A ground-state bootstrap for a spin-½ chain with XZ, ZX, YY and X terms

Each site n ∈ ℤ has a spin ½, with Pauli matrices Xₙ, Yₙ, Zₙ, and

H = Σₙ [XₙZₙ₊₁ + ZₙXₙ₊₁ − 1.5 YₙYₙ₊₁ + 0.75 Xₙ].

Without a trial state, bound ⟨Xₙ⟩ and the energy per site, e, in every translation-invariant ground state.

Bounds are rounded outwards (lower ones down, upper ones up). Widths and percentages come from the printed bounds.

A ground state is stationary and no local operator A can lower its energy, so ⟨[H, A]⟩ = 0 and ⟨A†[H, A]⟩ ≥ 0. Here

[H, Xₙ] = 2i(Xₙ₋₁Yₙ + 1.5Yₙ₋₁Zₙ + YₙXₙ₊₁ + 1.5ZₙYₙ₊₁),
[H, Yₙ] = 2i(0.75Zₙ − Xₙ₋₁Xₙ + Zₙ₋₁Zₙ − XₙXₙ₊₁ + ZₙZₙ₊₁),
[H, Zₙ] = 2i(−0.75Yₙ − 1.5Yₙ₋₁Xₙ − Zₙ₋₁Yₙ − 1.5XₙYₙ₊₁ − YₙZₙ₊₁).

A semidefinite program over locally translation-invariant density matrices on three spins gives only ⟨Xₙ⟩ ≥ −1. Each line adds one equation, or the real part of one inequality, rescaled and with its strings translated to the origin. It was picked for its gain and brevity, from up to 12 violated ones tried at that step. Its value at the previous optimum and the program's new bound follow.
- A = Y₁: ⟨3Z₁ − 8X₁X₂ + 8Z₁Z₂⟩ = 0 (was −8.00), and now ⟨Xₙ⟩ ≥ −0.787.
- A = Z₁Y₂: ⟨6X₁ − 4Z₁ + 3Y₁Y₂ − 3Z₁Z₂ + 6Y₁X₂Y₃ + 4Z₁X₂X₃ + 4Z₁Y₂Y₃ − 4Z₁Z₂Z₃⟩ = 0 (was −7.93), and now ⟨Xₙ⟩ ≥ −0.642.
- A = X₁Y₂: ⟨4X₁ − 6Z₁ − 3X₁Z₂ + 4X₁X₂X₃ − 4X₁Y₂Y₃ − 4X₁Z₂Z₃ − 6Y₁Z₂Y₃⟩ = 0 (was −5.51), and now ⟨Xₙ⟩ ≥ −0.601.
- A = Y₁Z₂: ⟨6X₁ − 4Z₁ + 3Y₁Y₂ − 3Z₁Z₂ + 4X₁X₂Z₃ + 6Y₁X₂Y₃ + 4Y₁Y₂Z₃ − 4Z₁Z₂Z₃⟩ = 0 (was −0.84), and now ⟨Xₙ⟩ ≥ −0.597.

Starting afresh from ⟨Xₙ⟩ ≤ 1:
- A = Y₁: ⟨3Z₁ − 8X₁X₂ + 8Z₁Z₂⟩ = 0 (was −8.00), and now ⟨Xₙ⟩ ≤ 0.787.
- A = X₂ − 2iY₁Z₂ − 2iZ₁Y₂: ⟨24X₁ + 6X₁X₂ + 17X₁Z₂ − 27Y₁Y₂ + 13Z₁X₂ + 12Z₁Z₂ + 8X₁Z₃ + 6Y₁Y₃ + 12Z₁X₃⟩ ≤ −6 (was 51.60), and now ⟨Xₙ⟩ ≤ 0.631.
- A = Y₁Z₂: ⟨6X₁ − 4Z₁ + 3Y₁Y₂ − 3Z₁Z₂ + 4X₁X₂Z₃ + 6Y₁X₂Y₃ + 4Y₁Y₂Z₃ − 4Z₁Z₂Z₃⟩ = 0 (was 5.68), and now ⟨Xₙ⟩ ≤ 0.566.
- A = Y₂ − 2iZ₂ + 2Z₁Y₂: ⟨55X₁ + 56Z₁ − 8X₁Z₂ − 96Y₁Y₂ + 84Z₁X₂ + 32Z₁Z₃ + 16Z₁X₂Z₃ + 16Z₁Z₂X₃⟩ ≤ −44 (was −12.58), and now ⟨Xₙ⟩ ≤ 0.513.

Starting afresh from e ≤ 1.725:
- A = 2X₂ − 2iY₁Z₂ − iZ₁Y₂: ⟨27X₁ + 12X₁X₂ + 34X₁Z₂ − 54Y₁Y₂ + 6Z₁X₂ + 12Z₁Z₂ + 8X₁Z₃ + 24Y₁Y₃ + 16Z₁X₃⟩ ≤ −24 (was 95.55), and now e ≤ 0.512.
- A = 2Y₁ + 2iX₁X₂ − iZ₁Z₂: ⟨9X₁ + 6Z₁ + 44X₁Z₂ − 6Y₁Y₂ + 44Z₁X₂ + 16X₁X₃ − 24Y₁Y₃ + 8Z₁Z₃⟩ ≤ −24 (was 44.09), and now e ≤ −0.290.
- A = 2Z₂ + 2iY₁X₂ + iZ₁Y₂: ⟨15X₁ − 10X₁Z₂ − 62Y₁Y₂ + 50Z₁X₂ − 8X₁X₃ + 24Y₁Y₃⟩ ≤ −32 (was 23.90), and now e ≤ −0.634.

The state may be averaged over complex conjugation and over the Pauli strings that commute with H, which settles many equations. With the remaining ones that fit the window (for single strings A within it), and the inequalities of all A on k adjacent spins, the bounds are as follows. Widths are those of e, relative to the estimate |e| ≈ 2.35004 from the trial state below.

spins | k | equations | ⟨Xₙ⟩ | e | width / |e| | time
3 | 2 | 5 | −0.594 to 0.375 | −2.496 to −1.334 | 49% | 0.08 s
4 | 3 | 22 | −0.551 to 0.151 | −2.479 to −1.840 | 27% | 0.4 s
5 | 3 | 92 | −0.528 to −0.240 | −2.3774 to −2.185 | 8.2% | 1 s
6 | 3 | 376 | −0.514 to −0.285 | −2.3774 to −2.222 | 6.6% | 24 s

A matrix-product state of bond dimension 32 has ⟨Xₙ⟩ = −0.4870 and proves e ≤ −2.35004. On five spins:

conditions | ⟨Xₙ⟩
equations only | −0.549 to 0.762
equations, k = 1 | −0.541 to 0.394
equations, k = 2 | −0.532 to 0.231
equations, k = 3 | −0.528 to −0.240
e ≤ −2.35004 only | −0.579 to −0.269
equations, k = 3, e ≤ −2.35004 | −0.506 to −0.392

On five spins positivity alone gives e ≥ −2.3825, and commutators raise that to −2.3774, closing about 16% of its gap to −2.35004. Without a trial state, the best bounds are −0.514 ≤ ⟨Xₙ⟩ ≤ −0.285 and −2.3774 ≤ e ≤ −2.222. They come from the first table's row for six spins. The programs' certificates are not printed.